Five particles on a line with contact forces, of masses 1, 1, 1, 1 and 1

In the 1D continuum (ħ = 1), five particles with masses 1, 1, 1, 1 and 1 have
H = p₁²/2 + p₂²/2 + p₃²/2 + p₄²/2 + p₅²/2 − 3δ(x₁₂) − 3δ(x₁₃) − 3δ(x₁₄) − 3δ(x₁₅) − 3δ(x₂₃) − 3δ(x₂₄) − 3δ(x₂₅) − 3δ(x₃₄) − 3δ(x₃₅) + δ(x₄₅).
E is the bottom of the spectrum at zero total momentum, with no exchange symmetry imposed. Here xᵢⱼ = xᵢ − xⱼ.

Final and intermediate bounds are rounded outwards (lower ones down, upper ones up). Percentage gaps come from the printed bounds.

1. Pairs. If the momentum k is conjugate to a separation x, the lowest level of ak² − gδ(x) is −g²/(4a). A sum of such terms is at least the sum of their minima, and repulsions can be dropped. If each particle splits its kinetic energy equally among its attractive pairs, they get a = 1/4, 1/4, 7/24, 7/24, 1/4, 7/24, 7/24, 7/24, 7/24, and E ≥ −(3·9/(1/4) + 6·9/(7/24))/4 = −513/7 ≥ −73.29.

2. Local energy. The kinks of ψ = exp(−(1/2)(3|x₁₂| + 3|x₁₃| + 3|x₁₄| + 3|x₁₅| + 3|x₂₃| + 3|x₂₄| + 3|x₂₅| + 3|x₃₄| + 3|x₃₅| − |x₄₅|)) cancel every δ. With the particles in a given order, ψ decays along each gap at a rate that sums the coefficients across it. Let Q = Σ (change of rate at a particle)²/(its mass). With rates in units of 1/2, Hψ/ψ = −(1/8)Q. Up to symmetry, with relative multiplicities marked ×, the orders are
12345 (×2): rates 12, 18, 18, 8; Q = 12² + 6² + 10² + 8² = 344
12435 (×2): rates 12, 18, 14, 8; Q = 12² + 6² + 4² + 6² + 8² = 296
12453 (×2): rates 12, 18, 14, 12; Q = 12² + 6² + 4² + 2² + 12² = 344
14235 (×2): rates 12, 14, 14, 8; Q = 12² + 2² + 6² + 8² = 248
14253: rates 12, 14, 14, 12; Q = 12² + 2² + 2² + 12² = 296
41235: rates 8, 14, 14, 8; Q = 8² + 6² + 6² + 8² = 200
By Barta's inequality a worst order, 12345, gives E ≥ −(1/8)·344 = −43.

3. The same ψ as a trial state. An order's weight is its relative multiplicity (1 unless marked) over the product of its rates:
Σ weights = 2/31104 + 2/24192 + 2/36288 + 2/18816 + 1/28224 + 1/12544 ≤ 0.00042353,
Σ weights·Q = 688/31104 + 592/24192 + 688/36288 + 496/18816 + 296/28224 + 200/12544 ≥ 0.11834,
so E ≤ −(1/8)·0.11834/0.00042353 ≤ −34.92.

Result: −43 ≤ E ≤ −34.92. Relative to the trial state's total binding, 34.92, the gaps are 110% (equal shares) and 23.1% (local energy). Orders equivalent to 12345 hold 15.2% of ψ², and those equivalent to 14235, with the largest weight, hold 25.1%.

The same argument bounds each pair of fragments. Their largest Q (0 for one without attraction) add up to one of these values, each shown for one split:
2345 and 1: 9² + 3² + 7² + 5² = 164
1235 and 4: 9² + 3² + 3² + 9² = 180
345 and 12: 6² + 4² + 2² + 3² + 3² = 74
235 and 14: 6² + 6² + 3² + 3² = 90
123 and 45: 6² + 6² = 72
So the break-up threshold is at least −(1/8)·180 = −22.5, and the cluster is bound by at least 12.42.

Second case. Five particles with masses 1, 1, 1, 1 and 1 have
H = p₁²/2 + p₂²/2 + p₃²/2 + p₄²/2 + p₅²/2 − 6δ(x₁₂) − 6δ(x₁₃) − 4δ(x₁₄) − 4δ(x₁₅) − 6δ(x₂₃) − 4δ(x₂₄) − 4δ(x₂₅) − 4δ(x₃₄) − 4δ(x₃₅) − δ(x₄₅).

1. Pairs. If each particle splits its kinetic energy equally among its pairs, they get a = 1/4, 1/4, 1/4, 1/4, 1/4, 1/4, 1/4, 1/4, 1/4, 1/4, and E ≥ −(3·36/(1/4) + 6·16/(1/4) + 1/(1/4))/4 = −205.

2. Local energy. The kinks of ψ = exp(−(1/2)(6|x₁₂| + 6|x₁₃| + 4|x₁₄| + 4|x₁₅| + 6|x₂₃| + 4|x₂₄| + 4|x₂₅| + 4|x₃₄| + 4|x₃₅| + |x₄₅|)) cancel every δ. With rates in units of 1/2, Hψ/ψ = −(1/8)Q. Up to symmetry, with relative multiplicities marked ×, the orders are
12345 (×2): rates 20, 28, 24, 13; Q = 20² + 8² + 4² + 11² + 13² = 770
12435 (×2): rates 20, 28, 25, 13; Q = 20² + 8² + 3² + 12² + 13² = 786
12453 (×2): rates 20, 28, 25, 20; Q = 20² + 8² + 3² + 5² + 20² = 898
14235 (×2): rates 20, 25, 25, 13; Q = 20² + 5² + 12² + 13² = 738
14253: rates 20, 25, 25, 20; Q = 20² + 5² + 5² + 20² = 850
41235: rates 13, 25, 25, 13; Q = 13² + 12² + 12² + 13² = 626
By Barta's inequality the worst order, 12453, gives E ≥ −(1/8)·898 = −449/4 ≥ −112.3.

3. The same ψ as a trial state.
Σ weights = 2/174720 + 2/182000 + 2/280000 + 2/162500 + 1/250000 + 1/105625 ≤ 0.000055354,
Σ weights·Q = 1540/174720 + 1572/182000 + 1796/280000 + 1476/162500 + 850/250000 + 626/105625 ≥ 0.042275,
so E ≤ −(1/8)·0.042275/0.000055354 ≤ −95.4.

Result: −112.3 ≤ E ≤ −95.4. Relative to the trial state's total binding, 95.4, the gaps are 115% (equal shares) and 17.7% (local energy). Orders equivalent to 12453 hold 12.9% of ψ², and those equivalent to 14235, with the largest weight, hold 22.2%.

The same argument bounds each pair of fragments. Their largest Q add up to one of these values, each shown for one split:
2345 and 1: 14² + 1² + 1² + 14² = 394
1235 and 4: 16² + 4² + 4² + 16² = 544
345 and 12: 8² + 3² + 5² + 6² + 6² = 170
235 and 14: 10² + 10² + 4² + 4² = 232
123 and 45: 12² + 12² + 1² + 1² = 290
So the break-up threshold is at least −(1/8)·544 = −68, and the cluster is bound by at least 27.4.

Third case. Five particles with masses 1, 1, 1, 1 and 1 have
H = p₁²/2 + p₂²/2 + p₃²/2 + p₄²/2 + p₅²/2 − 4δ(x₁₂) − 4δ(x₁₃) − 4δ(x₁₄) − 4δ(x₁₅) − 4δ(x₂₃) − 4δ(x₂₄) − 4δ(x₂₅) − 4δ(x₃₄) − 4δ(x₃₅) + δ(x₄₅).

1. Pairs. If each particle splits its kinetic energy equally among its attractive pairs, they get a = 1/4, 1/4, 7/24, 7/24, 1/4, 7/24, 7/24, 7/24, 7/24, and E ≥ −(3·16/(1/4) + 6·16/(7/24))/4 = −912/7 ≥ −130.29.

2. Local energy. The kinks of ψ = exp(−(1/2)(4|x₁₂| + 4|x₁₃| + 4|x₁₄| + 4|x₁₅| + 4|x₂₃| + 4|x₂₄| + 4|x₂₅| + 4|x₃₄| + 4|x₃₅| − |x₄₅|)) cancel every δ. With rates in units of 1/2, Hψ/ψ = −(1/8)Q. Up to symmetry, with relative multiplicities marked ×, the orders are
12345 (×2): rates 16, 24, 24, 11; Q = 16² + 8² + 13² + 11² = 610
12435 (×2): rates 16, 24, 19, 11; Q = 16² + 8² + 5² + 8² + 11² = 530
12453 (×2): rates 16, 24, 19, 16; Q = 16² + 8² + 5² + 3² + 16² = 610
14235 (×2): rates 16, 19, 19, 11; Q = 16² + 3² + 8² + 11² = 450
14253: rates 16, 19, 19, 16; Q = 16² + 3² + 3² + 16² = 530
41235: rates 11, 19, 19, 11; Q = 11² + 8² + 8² + 11² = 370
By Barta's inequality a worst order, 12345, gives E ≥ −(1/8)·610 = −76.25.

3. The same ψ as a trial state.
Σ weights = 2/101376 + 2/80256 + 2/116736 + 2/63536 + 1/92416 + 1/43681 ≤ 0.00012698,
Σ weights·Q = 1220/101376 + 1060/80256 + 1220/116736 + 900/63536 + 530/92416 + 370/43681 ≥ 0.064063,
so E ≤ −(1/8)·0.064063/0.00012698 ≤ −63.06.

Result: −76.25 ≤ E ≤ −63.06. Relative to the trial state's total binding, 63.06, the gaps are 107% (equal shares) and 20.9% (local energy). Orders equivalent to 12345 hold 15.5% of ψ², and those equivalent to 14235, with the largest weight, hold 24.8%.

The same argument bounds each pair of fragments. Their largest Q (0 for one without attraction) add up to one of these values, each shown for one split:
2345 and 1: 12² + 4² + 9² + 7² = 290
1235 and 4: 12² + 4² + 4² + 12² = 320
345 and 12: 8² + 5² + 3² + 4² + 4² = 130
235 and 14: 8² + 8² + 4² + 4² = 160
123 and 45: 8² + 8² = 128
So the break-up threshold is at least −(1/8)·320 = −40, and the cluster is bound by at least 23.06.